Heat-bath dynamics of the 4-state Potts chain

Each site of an infinite chain has one of the colours a, b, c, d. A configuration's weight has a factor 1/2 for each pair of equal neighbours and 2 for each a. At rate 1 each site is redrawn given all the others. Bound the generator's gap Δ in equilibrium.

All bounds are rounded outwards (lower ones down, upper ones up). The percentage width comes from the printed bounds, as does the percentage after “at least”, which is rounded down.

Minus the generator is H = Σhᵢ, with projectors hᵢ = 1 − (conditional average over site i). In each context, with a dot for that site, the odds of a:b:c:d are
1:2:2:2 in a·a
2:1:2:2 in a·b b·a
2:2:1:2 in a·c c·a
2:2:2:1 in a·d d·a
8:1:4:4 in b·b
4:1:1:2 in b·c c·b
4:1:2:1 in b·d d·b
8:4:1:4 in c·c
4:2:1:1 in c·d d·c
8:4:4:1 in d·d

Path coupling gives Δ ≥ κ if a one-site difference between two copies always heals faster, by κ, than it spreads. The difference heals at rate 1, and spreads at the total variation by which it shifts a neighbour's law. When the site beyond is a, b, c, d, that is:
difference | either side | worst total
a/b | 1/7, 22/119, 3/14, 3/14 | 3/7
a/c | 1/7, 3/14, 22/119, 3/14 | 3/7
a/d | 1/7, 3/14, 3/14, 22/119 | 3/7
b/c | 1/7, 15/136, 15/136, 1/8 | 2/7
b/d | 1/7, 15/136, 1/8, 15/136 | 2/7
c/d | 1/7, 1/8, 15/136, 15/136 | 2/7
So κ = 1 − 3/7 = 4/7.

H² is H plus anticommutators, and only nearby ones can be negative. They obey {hᵢ,hⱼ} ≥ −c(hᵢ + hⱼ), with c the largest canonical correlation below 1 between the two sites, given the rest. The leading cases, one for each nonzero value:
context | joint weights | c²
a··a | [[1,2,2,2], [2,1,2,2], [2,2,1,2], [2,2,2,1]] | 1/49
a··b | [[4,2,4,4], [8,1,4,4], [8,2,2,4], [8,2,4,2]] | (56x − 1)(6664x² − 267x + 2) = 0, x = 0.0301
b··b | [[16,8,16,16], [8,1,4,4], [16,4,4,8], [16,4,8,4]] | (64x − 1)(906304x² − 44633x + 196) = 0, x = 0.0444
b··c | [[8,8,4,8], [4,1,1,2], [8,4,1,4], [8,4,2,2]] | 0.0421
So c ≤ 0.211: H² ≥ (1 − 2c)H gives Δ ≥ 0.578.

The transfer matrix on a, b, c, d is [[2,2,2,2], [4,1,2,2], [4,2,1,2], [4,2,2,1]]/2. From (2x + 1)²(2x² − 7x − 7) = 0 its top eigenvalue is (7 + √105)/4, with left vector (1, 0.5520, 0.5520, 0.5520) and right (1, 1.104, 1.104, 1.104). Unrounded, these give P(aa) = 0.0820, P(ab) = 0.0905, P(ac) = 0.0905, P(ad) = 0.0905, P(ba) = 0.0905, P(bb) = 0.0250, P(bc) = 0.0500, P(bd) = 0.0500, P(ca) = 0.0905, P(cb) = 0.0500, P(cc) = 0.0250, P(cd) = 0.0500, P(da) = 0.0905, P(db) = 0.0500, P(dc) = 0.0500, P(dd) = 0.0250.

Upper bounds. A test function Σₓe^(ikx)uₓ gives Δ ≤ f/S, its Dirichlet form over its variance, per site. Below, [w] is 1 where the string w occurs and 0 elsewhere. For u = [ab] at k = π, f sums probability × rate × |change|² over one direction of each move that contributes: a(b→a)a 0.0380 × 1/7 × 1; a(b→a)b 0.0105 × 2/7 × 4; a(b→a)c 0.0210 × 2/7 × 1; a(b→a)d 0.0210 × 2/7 × 1; a(c→a)b 0.0210 × 2/7 × 1; a(c→b)a 0.0380 × 2/7 × 1; a(c→b)b 0.0210 × 1/7 × 1; a(c→b)c 0.0105 × 2/7 × 1; a(c→b)d 0.0210 × 2/7 × 1; a(d→a)b 0.0210 × 2/7 × 1; a(d→b)a 0.0380 × 2/7 × 1; a(d→b)b 0.0210 × 1/7 × 1; a(d→b)c 0.0210 × 2/7 × 1; a(d→b)d 0.0105 × 2/7 × 1; b(b→a)b 0.00290 × 8/17 × 1; b(c→a)b 0.0116 × 8/17 × 1; b(d→a)b 0.0116 × 8/17 × 1; c(b→a)b 0.00579 × 1/2 × 1; c(c→a)b 0.00579 × 1/2 × 1; c(d→a)b 0.0116 × 1/2 × 1; d(b→a)b 0.00579 × 1/2 × 1; d(c→a)b 0.0116 × 1/2 × 1; d(d→a)b 0.00579 × 1/2 × 1. S is the Fourier sum of the covariances at all distances, and both come from unrounded values. The best few distinct bounds from each length of string, with k the best multiple of π/2 or π/3 for each u:
u | mean | covariance at distance 0, 1, … | k | S | f | Δ ≤
[a] | 0.354 | 0.229, −0.0430, 0.00810 | π | 0.335 | 0.213 | 0.636
[b] | 0.215 | 0.169, −0.0214, 0.00283 | π | 0.2185 | 0.1633 | 0.748
[a] − [b] | 0.138 | 0.550, −0.0932, 0.0163 | π | 0.7762 | 0.5177 | 0.667
[b] − [c] | 0 | 0.431, −0.0500, 0.00579 | π | 0.544 | 0.419 | 0.771
[ab] | 0.0905 | 0.0823, −0.00820, 0.00154 | π | 0.103 | 0.123 | 1.20
[bc] | 0.0500 | 0.0475, −0.00250, 0.000191 | π | 0.0528 | 0.0767 | 1.46
Optimizing u on 2, 3, 4 sites (12, 48, 192 parameters, 0.2 s) gives Δ ≤ 0.6356, 0.63494, 0.63494 at k = π.

Lower bounds. Let εₘ be the least nonzero level of m consecutive terms with the worst fixed boundary. Terms more than 1 apart commute, so their products are ≥ 0, and ‖h‖ ≤ 1. Squaring the block and adding its translates, as Knabe did, then gives Δ ≥ (mεₘ − 1)/(m − 1). Gosset and Mozgunov's weights j(m + 1 − j) on the terms give (25/18)(ε₃ − 3/10) at m = 3. A semidefinite program also finds a γ for which H² − γH splits into positive m-term pieces and positive distant products, so Δ ≥ γ.
m | largest matrix | εₘ ≥ | that boundary | Knabe | Gosset–Mozgunov | unknowns in the program | γ | seconds
2 | 16 | 0.7893 | b…b | 0.5786 | 0.5786 | 96 | 0.623 | 0.1
3 | 64 | 0.7278 | b…b | 0.5917 | 0.594 | 1920 | 0.63427 | 3
4 | 256 | 0.6966 | b…b | 0.595 | 0.591 | – | not run | 0.5

So 0.63427 ≤ Δ ≤ 0.63494, a width of 0.11% of the upper bound. The level ε₄ exceeds Δ by at least 9.7%.